A stack of three layers of electrons

Fermions with the Coulomb interaction fill parallel planes, each with density 1/(πr_s²) and a neutralizing background in that plane, with no tunnelling. In Hartree units, we bound the ground-state energy per particle, ε, for d = 1, 2 and 4.

Layer | Height z | Charge | r_s | Flavours | Principal masses
1 | 0 | −1 | 2 | 6 | 2, 18
2 | d | −1 | 3 | 2 | 5
3 | 2d | −1 | 1.5 | 2 | 2

Bounds on ε are rounded outwards (lower ones down, upper ones up). Gaps and the trial's gain come from the printed numbers.

A layer with ν flavours has kinetic energy at least t = 1/(ν m r_s²), and its Fermi sea has the exchange energy −8/(3π√ν r_s), with m the masses' geometric mean and exchange reduced by the ellipse. From above, each layer is independently a sea, a polarized sea or a crystal (a polarized determinant of Gaussians on a triangular lattice). Let x be its share of the particles.

Layer | Share x | t | Exchange | Best state | Kinetic | Potential
1 | 9/29 | 0.00694 | −0.161 | crystal | 0.0997 | −0.4716
2 | 4/29 | 0.0111 | −0.200 | crystal | 0.0445 | −0.3313
3 | 16/29 | 0.1111 | −0.400 | polarized | 0.2222 | −0.5659
So Σxt = 0.0650 and ε ≤ −0.344.

From below (Onsager, Lieb–Narnhofer), smear each charge of layer i, and its background, over a ball of radius Rᵢ, and let zᵢⱼ be the layers' distances. By Newton's theorem that can only lower repulsion. The smeared energy is positive, once the self-energies 3x/(5R) are added. A sheet's potential is −2πn|z|, so unsmearing the backgrounds costs xᵢ⟨|zᵢⱼ + h − h′| − zᵢⱼ⟩/r_s,j² for each ordered pair of layers, h and h′ being heights in their balls. Within a layer that's 18xR/(35r_s²). For hollow shells 3/5 and 18/35 become 1/2 and 2/3.

d = 1 | 1 | 2 | 3
R | 1.75 | 1.5 | 1.47
R/r_s | 0.88 | 0.50 | 0.98
self-energy | 0.1064 | 0.0552 | 0.2252
own background | 0.0698 | 0.0118 | 0.1854
The overlap 2–3 (1.5 + 1.47 > 1) costs 0.0168, 1–2 (1.75 + 1.5 > 1) costs 0.0126 and 1–3 (1.75 + 1.47 > 2) costs 0.0032. So ε ≥ 0.0650 − 0.3868 − 0.2670 − 0.0326, which certifies −0.622.

d = 2 | 1 | 2 | 3
R | 2.03 | 2.04 | 1.58
R/r_s | 1.0 | 0.68 | 1.1
self-energy | 0.0917 | 0.0406 | 0.2095
own background | 0.0810 | 0.0161 | 0.1993
The overlap 1–2 (2.03 + 2.04 > 2) costs 0.0039 and 2–3 (2.04 + 1.58 > 2) costs 0.0035. So ε ≥ 0.0650 − 0.3418 − 0.2964 − 0.0074, which certifies −0.581.

d = 4 | 1 | 2 | 3
R | 2.15 | 3.11 | 1.62
R/r_s | 1.1 | 1.0 | 1.1
self-energy | 0.0866 | 0.0266 | 0.2043
own background | 0.0858 | 0.0245 | 0.2043
The overlap 1–2 (2.15 + 3.11 > 4) costs 0.0002. The remaining overlap 2–3 costs less than 0.0001. So ε ≥ 0.0650 − 0.3175 − 0.3146 − 0.0003, which certifies −0.568.

ε ≥ | d = 1 | d = 2 | d = 4
equal shells | −0.654 (R = 1.24) | −0.612 (R = 1.41) | −0.607 (R = 1.49)
unequal shells | −0.651 | −0.607 | −0.593
unequal balls | −0.622 | −0.581 | −0.568
best gap/0.409, the trial's gain over Σxt | 68% | 58% | 55%